A donor in a square quantum well in a strong magnetic field

A unit charge sits at the origin, and the electron is kept to −0.5 < z < 1.5 by hard walls, with no image forces. In effective atomic units the nonrelativistic electron has H = ½(p + A)² − 100 − 1/r, with A = 100(−y, x, 0), so B = 200, and the lowest Landau level is at 0. In the 3D continuum, enclose E, the lowest level with L_z = −1.

Bounds, including those on constants and percentages, are rounded outwards (lower ones down, upper ones up), as are the least and greatest depths. Gaps and percentages come from the printed numbers.

Binding is measured from the empty well's lowest level, (1/8)π² ≈ 1.233701.

The Landau level n costs 200n. Let Vₙ(z) be the attraction's element between levels 0 and n. A unit charge at the origin has V₀ = 10·[(1 − 2ζ²)g + 2ζ]/2, with ζ = 10·|z| and g = √π exp(ζ²) erfc ζ. That peaks at ½√(100π) ≤ 8.87, where (Vₙ/V₀)² = 1/8, 3/64 and 25/1024 for n = 1, 2, 3, and falls as 1/|z| − 0.01/|z|³. On n ≥ 1, a computed matrix norm gives 1/r ≤ 0.73n√B, so the attraction and E use at most 0.73/√200 + 1.2338/200 ≤ 0.058 of those levels' cost. Completing the square on them puts E between the lowest levels of the 1D wells V₀ and
  W = V₀ + Y/0.942,  Y = Σ Vₙχₙ over all n ≥ 1.
Freezing z gives χₙ = Vₙ/(200n), and Schur's test allows the smoothed χₙ = (200n + ½p_z²)⁻¹Vₙ, taken on the whole line. The table's Y is summed from unrounded Vₙ.
z | axial attraction | V₀ | V₁ | V₂ | frozen Y | smoothed Y
0 | ∞ | 8.86 | 3.13 | 1.9 | 0.066 | 0.048
0.025 | 40.0 | 8.47 | 2.77 | 1.6 | 0.048 | 0.039
0.05 | 20.0 | 7.73 | 2.17 | 1.1 | 0.028 | 0.025
0.1 | 10.0 | 6.21 | 1.23 | 0.46 | 0.0082 | 0.0092
0.2 | 5.00 | 4.16 | 0.422 | 0.091 | 9.1e-4 | 0.0012
0.5 | 2.00 | 1.93 | 0.0480 | 0.0029 | 1.2e-5 | 1.3e-5

The nodes of u″ = −q²u, q² = 2(depth + ε), count the levels below ε. Take ε = −2.93 with the frozen W's greatest depth in each step, and ε = −1.97 with V₀'s least. Start from u(−0.5) = 0, and carry q and u′/u unrounded.
z | greatest | q | final u′/u | least | q | final u′/u
−0.5 to −0.24 | 3.64 | 1.19 | 3.72 | 1.92 | 0.316i | 3.85
−0.24 to −0.16 | 4.84 | 1.95 | 2.63 | 3.62 | 1.82 | 2.74
−0.16 to −0.11 | 5.96 | 2.46 | 2.05 | 4.82 | 2.39 | 2.16
−0.11 to −0.07 | 7.12 | 2.89 | 1.58 | 5.93 | 2.81 | 1.69
−0.07 to −0.03 | 8.39 | 3.30 | 1.08 | 7.09 | 3.20 | 1.20
−0.03 to 0.03 | 8.94 | 3.47 | 0.323 | 8.33 | 3.57 | 0.394
0.03 to 0.06 | 8.39 | 3.30 | −0.00593 | 7.4 | 3.30 | 0.0662
0.06 to 0.1 | 7.44 | 3.00 | −0.369 | 6.2 | 2.91 | −0.273
0.1 to 0.14 | 6.23 | 2.57 | −0.643 | 5.22 | 2.55 | −0.540
0.14 to 0.19 | 5.25 | 2.15 | −0.905 | 4.3 | 2.16 | −0.795
0.19 to 0.25 | 4.32 | 1.67 | −1.13 | 3.51 | 1.75 | −1.03
0.25 to 0.34 | 3.53 | 1.10 | −1.38 | 2.72 | 1.22 | −1.29
0.34 to 0.4 | 2.74 | 0.616i | −1.48 | 2.36 | 0.883 | −1.44
0.4 to 0.6 | 2.37 | 1.06i | −1.79 | 1.62 | 0.837i | −1.83
0.6 to 1.5 | 1.63 | 1.61i | −49.2 | 0.663 | 1.62i | 27.7 (after a node)
With 0 and 1 nodes, −2.93 ≤ E ≤ −1.97.

With fine steps, and χ₁ to χ_N smoothed and used in the trial f(z)(|0⟩ + Σχₙ|n⟩):
N | lower | upper | gap/binding | seconds
0 | −2.478 | −2.466 | 0.32% | 0.2
1 | −2.4766 | −2.4738 | 0.075% | 0.2
3 | −2.4764 | −2.4751 | 0.035% | 0.2
10 | −2.47634 | −2.47539 | 0.026% | 0.2
40 | −2.47634 | −2.47540 | 0.025% | 0.2
Relative gaps use the electron's binding energy at the best upper bound, 3.709101. The adiabatic approximation, which keeps V₀ alone, has its level between −2.46713 and −2.46694. So the fine steps account for a gap of at most 0.0052%, and that approximation misses between 0.22% and 0.26% of the binding.

The adiabatic state has ⟨V₀⟩ ≈ 4.55, ⟨z⟩ ≈ 0.19 and √⟨z²⟩ ≈ 0.352 (uncertified), and rms distance from the axis √(4/200) ≈ 0.141.

Varying the lower wall's z at fixed width:
lower wall's z | lower | upper
0 | −0.03497 | −0.03482
−0.25 | −1.15196 | −1.15139
−0.5 | −2.47634 | −2.47540
−0.75 | −3.02228 | −3.02130
−1 | −3.15082 | −3.14985